The bottom of a frustrated band on an infinite decorated chain of four sites per cell

The operator cᵢ† puts a particle on site i. H is the sum of h over all shifts of the site numbers by multiples of 4. Enclose the lowest one-particle energy E₀ for
  (a) h = (2c₁†c₂ + 2c₁†c₃ − c₁†c₄ − c₂†c₄ + c₃†c₄ + 2c₃†c₈ + c₄†c₅ + h.c.) + 2c₁†c₁ + c₂†c₂ + c₃†c₃
  (b) h = (c₁†c₂ + c₁†c₃ − c₁†c₄ + c₂†c₄ − c₃†c₄ + c₃†c₈ − c₄†c₅ + h.c.) − c₁†c₁ + c₂†c₂ − c₃†c₃ + c₄†c₄
  (c) h = (−c₁†c₂ − c₁†c₃ − c₁†c₄ − c₂†c₄ + c₃†c₄ − c₃†c₈ − c₄†c₅ + h.c.) − c₃†c₃
  (d) h = (c₁†c₂ + c₁†c₃ − c₁†c₄ − 2c₂†c₄ + c₃†c₄ + c₃†c₈ + c₄†c₅ + h.c.) + 2c₁†c₁ + 2c₂†c₂ − c₃†c₃

Bounds, including intermediate ones, are rounded outwards (lower ones down, upper ones up). Percentages come from the rounded numbers as printed.

(a) For amplitudes that gain a phase z = exp(ik) per cell, H becomes
  [2, 2, 2, −1 + z⁻¹]
  [2, 1, 0, −1]
  [2, 0, 1, 1 + 2z]
  [−1 + z, −1, 1 + 2z⁻¹, 0]
Making every hopping negative can only lower E₀, as replacing ψ by |ψ| shows. The least ratio Hψ/ψ of any positive ψ is then a lower bound (Barta). With all hoppings negative and z = 1, (6, 4, 7, 8) goes to (−26, −16, −29, −37), so E₀ ≥ −37/8 ≥ −4.63.

With the true signs, and x = cos k in [−1, 1], the leading minors of H + 3.2 are
  5.2
  17.84
  58.128
  67.2x² − 53.68x + 18.0896 ≥ 7.3695, least at x ≈ 0.399
The last is never negative and the others are positive, so by Sylvester's criterion E₀ ≥ −3.2. But det(H + 3.1) = 65.6x² − 50.82x + 4.2061 is −5.6259 at x = 0.4, so a level lies below −3.1.

Hence −3.2 ≤ E₀ ≤ −3.1, a gap of 2.4% of the upper bound's depth below the spectrum's mean (at 1). Numerically (uncertified) E₀ ≈ −3.1449, so the lower bound has 55% of the slack.

(b) Now H(z) is
  [−1, 1, 1, −1 − z⁻¹]
  [1, 1, 0, 1]
  [1, 0, −1, −1 + z]
  [−1 − z, 1, −1 + z⁻¹, 1]
With all hoppings negative and z = 1, (8, 3, 8, 7) goes to (−33, −12, −30, −28), so E₀ ≥ −33/8 ≥ −4.13.

With the true signs, the leading minors of H + 3.1 are
  2.1
  7.61
  11.881
  −16.4x² − 8.2x + 27.0621 ≥ 2.4621, least at x = 1
So E₀ ≥ −3.1. But det(H + 3) = −16x² − 8x + 21 is −3 at x = 1, so a level lies below −3.

Hence −3.1 ≤ E₀ ≤ −3, a gap of 3.3% of the upper bound's depth below the spectrum's mean (at 0). Numerically E₀ ≈ −3.0570, so the upper bound has 57% of the slack.

(c) Now H(z) is
  [0, −1, −1, −1 − z⁻¹]
  [−1, 0, 0, −1]
  [−1, 0, −1, 1 − z]
  [−1 − z, −1, 1 − z⁻¹, 0]
With all hoppings negative and z = 1, (5, 3, 6, 6) goes to (−21, −11, −23, −25), so E₀ ≥ −21/5 = −4.2.

With the true signs, the leading minors of H + 3 are
  3
  8
  13
  −12x² − 2x + 16 ≥ 2, least at x = 1
So E₀ ≥ −3. But det(H + 2.9) = −11.6x² − 2x + 11.8691 is −1.7309 at x = 1, so a level lies below −2.9.

Hence −3 ≤ E₀ ≤ −2.9, a gap of 3.8% of the upper bound's depth below the spectrum's mean (at −1/4). Numerically E₀ ≈ −2.9488, so the lower bound has 51% of the slack.

(d) Now H(z) is
  [2, 1, 1, −1 + z⁻¹]
  [1, 2, 0, −2]
  [1, 0, −1, 1 + z]
  [−1 + z, −2, 1 + z⁻¹, 0]
With all hoppings negative and z = 1, (4, 3, 6, 7) goes to (−15, −12, −24, −26), so E₀ ≥ −4.

With the true signs, the leading minors of H + 3 are
  5
  24
  43
  20x² − 32x + 17 ≥ 4.2, least at x = 0.8
So E₀ ≥ −3. But det(H + 2.9) = 19.6x² − 31x + 6.6951 is −5.5609 at x = 0.8, so a level lies below −2.9.

Hence −3 ≤ E₀ ≤ −2.9, a gap of 2.7% of the upper bound's depth below the spectrum's mean (at 3/4). Numerically E₀ ≈ −2.9587, so the upper bound has 59% of the slack.